Partition function of an Ising spin glass on a prism over a 5-gon

Spins σ = ±1 on sites a to j have H = −ΣJσσ′ over 15 bonds.
J = 1: ae, bc, cd, di, fj
J = −1: ab, af, bg, ch, de, ej, fg, gh, hi, ij
Bound ln Z at kT = 1.

Bounds are rounded outwards (lower ones down, upper ones up), and the gaps between them come from the printed numbers.

As a trial state, keep only the tree ae, af, bg, cd, ch, fg, fj, hi, ij. Correlations multiply along it, with t = tanh(1) = 0.7616, so the other bonds' J⟨σσ⟩ are: ab via fg, t³; bc via gfjih, −t⁶; de via chijfa, −t⁷; di via ch, t³; ej via af, t³; gh via fji, t⁴. Gibbs–Bogoliubov adds (3t³ + t⁴ − t⁶ − t⁷)/T to 10 ln 2 + 9 ln cosh(1), so ln Z ≥ 12.153. Retuning the tree's correlations gives 12.638, with af moving most, to −0.99.

If a random tree contains each bond with probability ρ, then H is the mean of tree models with couplings J/ρ, and convexity bounds ln Z from above. With the two trees
ab, ae, cd, de, di, ej, fg, gh, hi
af, bc, bg, ch, de, ej, fj, hi, ij
equally likely, ln Z ≤ 10 ln 2 + 6 ln cosh(2) + 3 ln cosh(1) ≤ 16.183. Over all 1,805 spanning trees, ρ is the effective resistance: 11/19 on af, bg, ch, di, ej; 58/95 on ab, ae, bc, cd, de, fg, fj, gh, hi, ij. That gives 16.010.

Any n sites can hold Σρ ≤ n − 1, and within that limit the best ρ evens out |J|/ρ. The densest part is the whole graph, with Σ|J| = 15 for nine tree bonds. So ln Z ≤ 10 ln 2 + 9 ln cosh(5/3) ≤ 16.009, whatever the signs.

Splitting Z by the relative signs of some spins merges them into one, which feels the sum of their fields. Each line bounds one branch's ln Z with its own best ρ, after any constant ΣJσσ′/T among the merged spins.
b = h: field −a − 2g − i; 9 ln 2 + ln cosh(2) + 6 ln cosh(5/3) + ln cosh(1) ≤ 14.0486
b = −h: field −a + 2c + i; 9 ln 2 + ln cosh(2) + 6 ln cosh(5/3) + ln cosh(1) ≤ 14.0486
b = h = d: field −a + c − e − 2g; 8 ln 2 + ln cosh(2) + 4 ln cosh(7/4) + 2 ln cosh(1) ≤ 12.085
b = h = −d: field −a − c + e − 2g − 2i; 8 ln 2 + 6 ln cosh(2) + ln cosh(1) ≤ 13.929
b = −h = d: field −a + 3c − e + 2i; 8 ln 2 + ln cosh(3) + ln cosh(2) + 4 ln cosh(7/4) + ln cosh(1) ≤ 13.960
b = −h = −d: field −a + c + e; 8 ln 2 + 4 ln cosh(3/2) + 3 ln cosh(1) ≤ 10.269
b = h = d = j: field −a + c − 2e + f − 2g − i; 7 ln 2 + 4 ln cosh(9/4) + 2 ln cosh(1) ≤ 11.992
b = h = d = −j: field −a + c − f − 2g + i; 7 ln 2 + 3 ln cosh(2) + 3 ln cosh(1) ≤ 10.129
b = h = −d = j: field −a − c + f − 2g − 3i; 7 ln 2 + ln cosh(3) + 3 ln cosh(2) + 2 ln cosh(1) ≤ 12.004
b = h = −d = −j: field −a − c + 2e − f − 2g − i; 7 ln 2 + 4 ln cosh(9/4) + 2 ln cosh(1) ≤ 11.992
b = −h = d = j: field −a + 3c − 2e + f + i; 7 ln 2 + ln cosh(3) + 3 ln cosh(2) + 2 ln cosh(1) ≤ 12.004
b = −h = d = −j: field −a + 3c − f + 3i; 7 ln 2 + 2 ln cosh(3) + 2 ln cosh(3/2) + 2 ln cosh(1) ≤ 12.050
b = −h = −d = j: field −a + c + f − i; 7 ln 2 + 2 ln cosh(3/2) + 4 ln cosh(1) ≤ 8.299
b = −h = −d = −j: field −a + c + 2e − f + i; 7 ln 2 + 3 ln cosh(2) + 3 ln cosh(1) ≤ 10.129
The table sums Z over these branches and those of further splits, giving each its own retuned tree for the lower bound. The spins are picked greedily for the upper bound, in an untimed search. Gaps are relative to ln Z − 10 ln 2, which by enumeration is 6.299.
spins merged | ln Z ≥ | ln Z ≤ | gap | time
bh | 13.100 | 14.742 | 26% | 0.08 s
bhd | 13.175 | 14.725 | 25% | 0.1 s
bhdj | 13.202 | 13.682 | 7.6% | 0.2 s
bhdja | 13.229 | 13.271 | 0.67% | 0.1 s
bhdjaf | 13.229 | 13.230 | 0.016% | 0.06 s

Of five rings of 4 bonds, bchg and deji are frustrated; of two rings of 5 bonds, none is frustrated. Enumeration gives the levels −11 (×6), −9 (×18), −7 (×32), −5 (×84), … and ln Z = 13.230. Bethe's choice ρ = 1 gives 13.438, which the bounds already show to be too high. At other temperatures, without branching, ln Z is bounded as follows.
T | tree ≥ | exact | reweighted ≤
4 | 7.22 | 7.40 | 7.70
2 | 8.26 | 8.77 | 9.76
1/2 | 23.40 | 23.85 | 30.71
1/4 | 45.38 | 45.79 | 60.70